The first gap of the optical superlattice −3 cos 4x − 8 cos 8x + 10 cos 10x

An atom on the infinite line has H = −d²/dx² + V with V = −3 cos 4x − 8 cos 8x + 10 cos 10x, of period π, in recoil units. Bound the gap between bands 1 and 2.

Bounds are rounded outwards (lower ones down, upper ones up). Percentages, and bounds on the gap for this V, come from the printed numbers.

V is even, so by Floquet theory gap n lies between the levels aₙ and bₙ that grow out of cos nx and sin nx. Here they are a₁ and b₁, of antiperiod π. Adding the amplitudes gives V ≥ v = −21.

a₁ is the lowest level among cos x, cos 3x, cos 5x, …, where
V cos x = −1.5 cos 3x − 1.5 cos 5x − 4 cos 7x + cos 9x + 5 cos 11x
V cos 3x = −1.5 cos x − 4 cos 5x + 3.5 cos 7x − 4 cos 11x + 5 cos 13x
V cos 5x = −1.5 cos x − 4 cos 3x + 5 cos 5x − 1.5 cos 9x − 4 cos 13x + 5 cos 15x
V cos 7x = −4 cos x + 3.5 cos 3x − 1.5 cos 11x − 4 cos 15x + 5 cos 17x
V cos 9x = cos x − 1.5 cos 5x − 1.5 cos 13x − 4 cos 17x + 5 cos 19x
Twice the mean of f(H − E)g, for f and g up to cos 9x, is the matrix

  [1 − E, −1.5, −1.5, −4, 1]
  [−1.5, 9 − E, −4, 3.5, 0]
  [−1.5, −4, 30 − E, 0, −1.5]
  [−4, 3.5, 0, 49 − E, 0]
  [1, 0, −1.5, 0, 81 − E]

At E = 0.34 its pivots in Gaussian elimination (exact in sign) are 0.660, 5.25, 15.8, 0.213 and −686. As one is negative, min–max gives a₁ < 0.34. On the omitted waves H − E ≥ q² + v − E, where q ≥ 11 is the wave number. So the Schur complement is at least the matrix minus Σ uuᵀ/(q² + v − E), with u each wave's column of couplings. For the lower bound take E = 0.15:

omitted | u | denominator
cos 11x | (5, −4, 0, −1.5, 0) | 121 − 21 − 0.15 = 99.85
cos 13x | (0, 5, −4, 0, −1.5) | 169 − 21 − 0.15 = 147.85
cos 15x | (0, 0, 5, −4, 0) | 225 − 21 − 0.15 = 203.85
cos 17x | (0, 0, 0, 5, −4) | 289 − 21 − 0.15 = 267.85
cos 19x | (0, 0, 0, 0, 5) | 361 − 21 − 0.15 = 339.85

The entries that change are
(1, 1): 0.85 − 25/99.85 ≈ 0.59962
(1, 2): −1.5 + 20/99.85 ≈ −1.29970
(1, 4): −4 + 7.5/99.85 ≈ −3.92489
(2, 2): 8.85 − 16/99.85 − 25/147.85 ≈ 8.52067
(2, 3): −4 + 20/147.85 ≈ −3.86473
(2, 4): 3.5 − 6/99.85 ≈ 3.43991
(2, 5): 0 + 7.5/147.85 ≈ 0.05073
(3, 3): 29.85 − 16/147.85 − 25/203.85 ≈ 29.61914
(3, 4): 0 + 20/203.85 ≈ 0.09811
(3, 5): −1.5 − 6/147.85 ≈ −1.54058
(4, 4): 48.85 − 2.25/99.85 − 16/203.85 − 25/267.85 ≈ 48.65564
(4, 5): 0 + 20/267.85 ≈ 0.07467
(5, 5): 80.85 − 2.25/147.85 − 16/267.85 − 25/339.85 ≈ 80.70149

The pivots become 0.600, 5.70, 17.0, 3.31 and 33.1. As none is negative, a₁ ≥ 0.15.

b₁ is the lowest level among sin x, sin 3x, sin 5x, …, where
V sin x = 1.5 sin 3x − 1.5 sin 5x + 4 sin 7x − 9 sin 9x + 5 sin 11x
V sin 3x = 1.5 sin x + 4 sin 5x − 6.5 sin 7x − 4 sin 11x + 5 sin 13x
V sin 5x = −1.5 sin x + 4 sin 3x − 5 sin 5x − 1.5 sin 9x − 4 sin 13x + 5 sin 15x
V sin 7x = 4 sin x − 6.5 sin 3x − 1.5 sin 11x − 4 sin 15x + 5 sin 17x
V sin 9x = −9 sin x − 1.5 sin 5x − 1.5 sin 13x − 4 sin 17x + 5 sin 19x
Up to sin 9x the matrix is

  [1 − E, 1.5, −1.5, 4, −9]
  [1.5, 9 − E, 4, −6.5, 0]
  [−1.5, 4, 20 − E, 0, −1.5]
  [4, −6.5, 0, 49 − E, 0]
  [−9, 0, −1.5, 0, 81 − E]

At E = −1.08 its pivots are 2.08, 9.00, 17.1, 28.7 and −0.111. As one is negative, b₁ < −1.08. For the lower bound take E = −1.47:

omitted | u | denominator
sin 11x | (5, −4, 0, −1.5, 0) | 121 − 21 + 1.47 = 101.47
sin 13x | (0, 5, −4, 0, −1.5) | 169 − 21 + 1.47 = 149.47
sin 15x | (0, 0, 5, −4, 0) | 225 − 21 + 1.47 = 205.47
sin 17x | (0, 0, 0, 5, −4) | 289 − 21 + 1.47 = 269.47
sin 19x | (0, 0, 0, 0, 5) | 361 − 21 + 1.47 = 341.47

The entries that change are
(1, 1): 2.47 − 25/101.47 ≈ 2.22362
(1, 2): 1.5 + 20/101.47 ≈ 1.69710
(1, 4): 4 + 7.5/101.47 ≈ 4.07391
(2, 2): 10.47 − 16/101.47 − 25/149.47 ≈ 10.14506
(2, 3): 4 + 20/149.47 ≈ 4.13381
(2, 4): −6.5 − 6/101.47 ≈ −6.55913
(2, 5): 0 + 7.5/149.47 ≈ 0.05018
(3, 3): 21.47 − 16/149.47 − 25/205.47 ≈ 21.24128
(3, 4): 0 + 20/205.47 ≈ 0.09734
(3, 5): −1.5 − 6/149.47 ≈ −1.54014
(4, 4): 50.47 − 2.25/101.47 − 16/205.47 − 25/269.47 ≈ 50.27718
(4, 5): 0 + 20/269.47 ≈ 0.07422
(5, 5): 82.47 − 2.25/149.47 − 16/269.47 − 25/341.47 ≈ 82.32236

The pivots become 2.22, 8.85, 17.1, 27.9 and 0.0821. As none is negative, b₁ ≥ −1.47.

So 1.23 ≤ a₁ − b₁ ≤ 1.81. With other numbers of waves in each sector:

waves | b₁ | a₁ | uncertainty/gap | time
1 | [−13, 2] | [−13, 2] | 1883% | 2 ms
2 | [−2.9, 0.8] | [−1.0, 0.8] | 345% | 2 ms
3 | [−2.2, 0.5] | [−0.04, 0.56] | 207% | 2 ms
4 | [−1.8, −0.1] | [0.15, 0.35] | 119% | 2 ms
5 | [−1.47, −1.08] | [0.15, 0.34] | 36% | 2 ms
6 | [−1.411, −1.370] | [0.1871, 0.1898] | 2.7% | 3 ms
7 | [−1.407, −1.394] | [0.18739, 0.18813] | 0.86% | 3 ms
8 | [−1.4064, −1.4009] | [0.18739, 0.18805] | 0.39% | 2 ms
9 | [−1.4062, −1.4043] | [0.187442, 0.187524] | 0.12% | 2 ms
10 | [−1.40605, −1.40581] | [0.187443, 0.187504] | 0.019% | 2 ms
11 | [−1.406039, −1.406020] | [0.18744642, 0.18744683] | 0.0012% | 2 ms
12 | [−1.4060382, −1.4060343] | [0.18744644, 0.18744651] | 0.00025% | 3 ms

The gap therefore lies in [1.59348074, 1.59348471].

A band's Wannier function is centred on x = 0 if its two edges have the same parity, and on π/2 otherwise (Kohn, Zak). Certified with up to 24 waves, and rounded outwards:

band | bottom | top | centre
1 | a₀ ≥ −1.71 | b₁ ≤ −1.40 | π/2
2 | a₁ ≥ 0.18 | a₂ ≤ 1.13 | 0
3 | b₂ ≥ 4.53 | b₃ ≤ 7.31 | 0

Changing one amplitude:

amplitude of cos 10x | a₁ − b₁
−10 | [−1.60, −1.59]
0 | 0, as the period shortens
5 | [0.801, 0.802]
10 | [1.59, 1.60]
20 | [3.11, 3.12]
30 | [4.50, 4.51]